A sum of squares for the XY model in a field on an open chain of three sites

Each site has a spin ½ with Pauli matrices X, Y, Z, and a string is a product of these. Enclose the lowest eigenvalue E₀ of
  (a) H = −X₁X₂ − X₂X₃ − 2Y₁Y₂ − 2Y₂Y₃ − 4Z₁ − Z₂ − 4Z₃
  (b) H = 4X₁X₂ + 4X₂X₃ + 3Y₁Y₂ + 2Y₂Y₃ − Z₁ − Z₂ − Z₃
  (c) H = −2X₁X₂ − 2X₂X₃ − Y₁Y₂ − Y₂Y₃ − Z₁ − Z₂ − Z₃

Bounds are rounded outwards (lower ones down, upper ones up). Unless stated otherwise, percentages come from the rounded numbers as printed.

(a) Giving each term its own lowest eigenvalue, E₀ ≥ −15. The aim is to write the energy as a constant plus squares A†A, whose means cannot be negative. H is unchanged by the site permutation (1 3). Average the ground state over the group that this generates, and write ≃ between operators that then have equal means. Then H ≃ −2X₁X₂ − 4Y₁Y₂ − 8Z₁ − Z₂. In A†A, two strings with real coefficients leave a cross term only if they commute, and a relative factor i reverses that. Take
  A₁ = 2Y₁ − 4Y₂ − Y₁Z₂ + 4Z₁Y₂
    A₁² = 37 − 16Y₁Y₂ − 4Z₂ − 32Z₁ − 8X₁X₂
Let W = A₁², and compare it with the energy term by term:
operator | coefficient in W | in 4H
X₁X₂ | −8 | −8
Y₁Y₂ | −16 | −16
Z₁ | −32 | −32
Z₂ | −4 | −4
1 | 37 | 0
So 4H ≃ W − 37. As ⟨W⟩ ≥ 0, E₀ ≥ −37/4 = −9.25.

For an upper bound, start from the state with Z₁ = Z₂ = Z₃ = 1. With c = cos θ and s = sin θ, U = exp(iθG/2) has U†PU = cP + i·sPG if P anticommutes with G. Apply U in turn for
  G = Y₂X₃, c₁ = 40/41, s₁ = 9/41
  G = X₁Y₂, c₂ = 40/41, s₂ = 9/41
Only products of the fixed strings have nonzero means in the starting state, so ⟨X₁X₂⟩ = −c₁s₂ = −360/1681, ⟨X₂X₃⟩ = −s₁c₂ = −360/1681, ⟨Y₁Y₂⟩ = s₂ = 9/41, ⟨Y₂Y₃⟩ = s₁ = 9/41, ⟨Z₁⟩ = c₂ = 40/41, ⟨Z₂⟩ = c₁c₂ = 1600/1681, ⟨Z₃⟩ = c₁ = 40/41. This gives ⟨H⟩ = 360/1681 + 360/1681 − 2·(9/41) − 2·(9/41) − 4·(40/41) − 1600/1681 − 4·(40/41) ≤ −9.2064.

Hence −9.25 ≤ E₀ ≤ −9.2064, a gap of 0.47% of the trial energy's depth below the spectrum's mean (at 0). Numerically (uncertified) E₀ ≈ −9.2195, so the lower bound has 70% of the slack.

(b) Term by term, E₀ ≥ −16. Take
  A₁ = 2 + 3X₂X₃ + 12Z₂ − 5iY₁X₂ + 7iY₂X₃ + iY₁Z₂X₃ − 2Z₂Z₃ − Y₁Y₃
    A₁†A₁ = 237 + 180X₂X₃ + 6Z₂ − 10Z₂Z₃ + 126Y₁Y₂ + 12Y₂Y₃ − 48Z₃ − 24Y₁Z₂Y₃ − 34Y₁Y₂Z₃
  A₂ = 7Y₁Y₂ + 2Z₂ + Z₃ − 2iY₁X₂ − 6Z₁Z₂ + 3Y₁Y₃
    A₂†A₂ = 103 + 14Y₁Y₂Z₃ − 28Z₂ + 84X₁X₂ + 42Y₂Y₃ + 4Z₂Z₃ + 8Y₁Y₂ − 24Z₁ + 12Y₁Z₂Y₃ − 12Z₁Z₂Z₃
Let W = A₁†A₁ + 2A₂†A₂:
operator | in W | in 48H
X₁X₂ | 2·84 = 168 | 192
X₂X₃ | 180 | 192
Y₁Y₂ | 126 + 2·8 = 142 | 144
Y₂Y₃ | 12 + 2·42 = 96 | 96
Z₁ | 2·(−24) = −48 | −48
Z₂ | 6 + 2·(−28) = −50 | −48
Z₃ | −48 | −48
Z₂Z₃ | −10 + 2·4 = −2 | 0
Y₁Z₂Y₃ | −24 + 2·12 = 0 | 0
Y₁Y₂Z₃ | −34 + 2·14 = −6 | 0
Z₁Z₂Z₃ | 2·(−12) = −24 | 0
1 | 237 + 2·103 = 443 | 0
So 48H = W − 443 + 24X₁X₂ + 12X₂X₃ + 2Y₁Y₂ + 2Z₂ + 2Z₂Z₃ + 6Y₁Y₂Z₃ + 24Z₁Z₂Z₃. As ⟨W⟩ ≥ 0 and no string's mean exceeds 1 in size, E₀ ≥ (−443 − 24 − 12 − 2 − 2 − 2 − 6 − 24)/48 = −515/48 ≥ −10.7292.

For an upper bound, take the state (unnormalized, with Z = 1 on ↑):
  4|↑↑↓⟩ − 6|↑↓↑⟩ + 5|↓↑↑⟩ − |↓↓↓⟩ on sites 1, 2 and 3, with ⟨Z₁⟩ = 1/3, ⟨Z₂⟩ = 2/39, ⟨Z₃⟩ = 22/39, ⟨X₁X₂⟩ = −34/39, ⟨Y₁Y₂⟩ = −2/3, ⟨X₂X₃⟩ = −29/39, ⟨Y₂Y₃⟩ = −19/39
This gives ⟨H⟩ = 4·(−34/39) + 4·(−29/39) + 3·(−2/3) + 2·(−19/39) − 1/3 − 2/39 − 22/39 = −135/13 ≤ −10.3846.

Hence −10.7292 ≤ E₀ ≤ −10.3846, a gap of 3.3% of the trial energy's depth below the spectrum's mean (at 0). Numerically E₀ ≈ −10.3973, so the lower bound has 96% of the slack. Of the unrounded lower bound's slack in the ground state, in shares rounded to add up, the squares in turn hold 18%, 13%, and the leftover terms 69%.

(c) Term by term, E₀ ≥ −9. H is unchanged by the site permutation (1 3). Average the ground state over the group that this generates, and write ≃ between operators that then have equal means. Then H ≃ −4X₁X₂ − 2Y₁Y₂ − 2Z₁ − Z₂. Take
  A₁ = 12Y₂Y₃ − Z₁ − 3Z₃ − 4iY₂X₃ + 8Z₂Z₃ − 3Y₁Y₃
    A₁†A₁ = 243 − 24Z₁Y₂Y₃ − 96Z₃ − 192X₂X₃ − 72Y₁Y₂ + 6Z₁Z₃ − 16Z₁Z₂Z₃ − 24Y₂Y₃ − 48Z₂ + 24Y₁Y₂Z₃ ≃ 243 − 96Z₁ − 192X₁X₂ − 96Y₁Y₂ + 6Z₁Z₃ − 16Z₁Z₂Z₃ − 48Z₂
Let W = A₁†A₁:
operator | in W | in 48H
X₁X₂ | −192 | −192
Y₁Y₂ | −96 | −96
Z₁ | −96 | −96
Z₂ | −48 | −48
Z₁Z₃ | 6 | 0
Z₁Z₂Z₃ | −16 | 0
1 | 243 | 0
So 48H ≃ W − 243 − 6Z₁Z₃ + 16Z₁Z₂Z₃. Thus E₀ ≥ (−243 − 6 − 16)/48 = −265/48 ≥ −5.5209.

For an upper bound, take the state:
  5|↑↑↓⟩ + 7|↑↓↑⟩ + 5|↓↑↑⟩ + |↓↓↓⟩ on sites 1, 2 and 3, with ⟨Z₁⟩ = ⟨Z₃⟩ = 12/25, ⟨Z₂⟩ = 0, ⟨X₁X₂⟩ = ⟨X₂X₃⟩ = 4/5, ⟨Y₁Y₂⟩ = ⟨Y₂Y₃⟩ = 3/5
This gives ⟨H⟩ = −2·(4/5) − 2·(4/5) − 3/5 − 3/5 − 12/25 − 12/25 = −5.36.

Hence −5.5209 ≤ E₀ ≤ −5.36, a gap of 3.0% of the trial energy's depth below the spectrum's mean (at 0). Numerically E₀ ≈ −5.3639, so the lower bound has 98% of the slack.